Order of two Bloch levels at Γ in a body-centred cubic lattice with space group Im3̄m

A particle in the infinite continuum has H = −∇² + V, with

V = −0.3 C₁
C₁ = cos(x + y) + cos(x − y) + cyclic

Lengths are in units of a/2π and energies of (2πħ/a)²/2m, for a cube of side a. Reciprocal vectors G = (h, j, l) have integer entries with h + j + l even, and |G|² = h² + j² + l².

At Bloch vector k = (0, 0, 0), sector A is even under (x, y, z) → (z, y, x) and (x, −y, z), and odd under (−x, y, z). Sector B is even under (x, −y, z), and odd under (y, x, z) and (x, y, −z). Bound their lowest levels, E_A and E_B, and Δ = E_B − E_A. “+ cyclic” adds the two images, under x → y → z → x, of all the terms before it in its sum.

Bounds are rounded outwards (lower ones down, upper ones up). Percentages and bounds on Δ come from the printed numbers.

Term by term, V ≥ v = −(0.3×6) = −1.8.

Sector A has symmetrized waves of kinetic energy 2, 6, 6, …, of which eight are needed.

function | kinetic energy t | mean square
f₁ = sin x sin z | 2 | 1/4
f₂ = sin 2x cos y sin z + sin x cos y sin 2z | 6 | 1/4
f₃ = sin x cos 2y sin z | 6 | 1/8
f₄ = sin 2x sin 2z | 8 | 1/4
f₅ = sin 3x sin z + sin x sin 3z | 10 | 1/2
f₆ = sin 2x cos 2y sin 2z | 12 | 1/8
f₇ = sin 3x cos 2y sin z + sin x cos 2y sin 3z | 14 | 1/4
f₈ = sin 3x cos y sin 2z + sin 2x cos y sin 3z | 14 | 1/4

C₁f₁ = f₂ + (1/2) f₄
Vf₁ = −0.3 f₂ − 0.15 f₄
C₁f₂ = f₁ + (1/2) f₂ + f₃ + f₄ + (1/2) f₅ + f₆ + (1/2) f₇ + (1/2) f₈
Vf₂ = −0.3 f₁ − 0.15 f₂ − 0.3 f₃ − 0.3 f₄ − 0.15 f₅ − 0.3 f₆ − 0.15 f₇ − 0.15 f₈

So f₁ has energy θ = 2, and squared couplings (after normalization) w₂ = 0.3² = 0.09 and w₄ = 0.15² = 0.0225. Orthogonal to f₁ and f₂, H ≥ t + v ≥ 6 − 1.8 = 4.2. So E = 1.9694 is a lower bound if the Schur complement of H − E on f₁ and f₂ is nonnegative. Each other function lowers that by at most the product of its couplings over t + v − E, which leaves 1/4 × [[a, b], [b, c]], with
a = 0.0306 − 0.0225/4.2306 ≥ 0.02528
c = 3.8806 − 0.045/2.2306 − 0.09/4.2306 − 0.045/6.2306 − 0.045/8.2306 − 0.045/10.2306 ≥ 3.82206
|b| = |−0.3 − 0.045/4.2306| ≤ 0.31064
As a > 0 and ac ≥ b², E_A ≥ 1.9694. From above, f₁ + u f₂ has energy (2 − 0.6 u + 5.85 u²)/(1 + u²), and u = 0.077 gives E_A ≤ 1.9768.

Sector B starts at t = 2, 6, 8, …, of which six are needed.

function | t | mean square
g₁ = cos x sin z − cos y sin z | 2 | 1/2
g₂ = cos 2x cos y sin z − cos x cos 2y sin z | 6 | 1/4
g₃ = cos 2x sin 2z − cos 2y sin 2z | 8 | 1/2
g₄ = cos 3x sin z − cos 3y sin z | 10 | 1/2
g₅ = cos 3x cos 2y sin z − cos 2x cos 3y sin z | 14 | 1/4
g₆ = cos 3x cos y sin 2z − cos x cos 3y sin 2z | 14 | 1/4

C₁g₁ = −g₁ + g₂ + (1/2) g₃
Vg₁ = 0.3 g₁ − 0.3 g₂ − 0.15 g₃
C₁g₂ = (1/2) g₁ − (1/2) g₂ + (1/2) g₃ + (1/2) g₄ + (1/2) g₅ + (1/2) g₆
Vg₂ = −0.15 g₁ + 0.15 g₂ − 0.15 g₃ − 0.15 g₄ − 0.15 g₅ − 0.15 g₆

Here θ = 2 + 0.3 = 2.3, and w₂ = 0.3²/2 = 0.045 and w₃ = 0.15² = 0.0225. Keeping g₁ and g₂, with E = 2.2816 below 8 − 1.8:
a = 0.0184 − 0.0225/3.9184 ≥ 0.01265
c = 1.9342 − 0.0225/3.9184 − 0.0225/5.9184 − 0.0225/9.9184 ≥ 1.92238
|b| = |−0.15 − 0.0225/3.9184| ≤ 0.15575
As a > 0 and ac ≥ b², E_B ≥ 2.2816. From above, g₁ + u g₂ has energy (2.3 − 0.3 u + 3.075 u²)/(1 + 0.5 u²), and u = 0.078 gives E_B ≤ 2.2884.

So far 0.3048 ≤ Δ ≤ 0.319, which already puts A lower. Now let P project on a sector's n functions of least kinetic energy, listed above or not. Ritz's upper bound ignores the rest. Schur's lower bound keeps the couplings to them, but lowers V to −1.8 among them. Aronszajn's lowers W = V + 1.8 ≥ 0 to WP(PWP)⁻¹PW, and also bounds the second level, which Temple's inequality needs.

sector | n | Ritz (upper) | Schur | Aronszajn | Temple | (upper − best lower)/splitting | time
A | 1 | 2.000 | 1.954 | 1.955 | 1.948 | 14% | 4 ms
A | 3 | 1.9767 | 1.9694 | 1.9696 | 1.9682 | 2.3% | 4 ms
A | 9 | 1.9715776 | 1.9715756 | 1.9715756 | 1.9715702 | 0.00064% | 4 ms
B | 1 | 2.300 | 2.270 | 2.271 | 2.265 | 9.3% | 4 ms
B | 3 | 2.283781 | 2.283699 | 2.283700 | 2.283620 | 0.026% | 4 ms
B | 8 | 2.2837157 | 2.2837139 | 2.2837140 | 2.2837096 | 0.00054% | 4 ms

Hence 0.3121364 ≤ Δ ≤ 0.3121401, and A is lower. Among all the levels at this k (uncertified), E_A is shared by bands 6 to 8 and E_B is shared by bands 11 to 13.

First-order perturbation theory gives Δ = 0.3. Second order gives 2 − 0.09/4 − 0.0225/6 ≈ 1.97375 for A, which is provably too high, by about 0.70% of |Δ|. For B it gives 2.3 − 0.045/4 − 0.0225/6 ≈ 2.28500, which is provably too high, by about 0.41% of |Δ|.

Against E_A ≈ 1.97158, at n = 3 the Ritz value, 1.97670, is 0.00512 too high and the Schur bound, 1.96949, is 0.00209 too low. The omitted part of the state has mean kinetic energy 8.1 and mean potential −0.1 (uncertified), where the bound assumes −1.8. Giving every omitted function the least of their kinetic energies, 8, makes the Schur bound 1.96939, which changes its error by under 5%.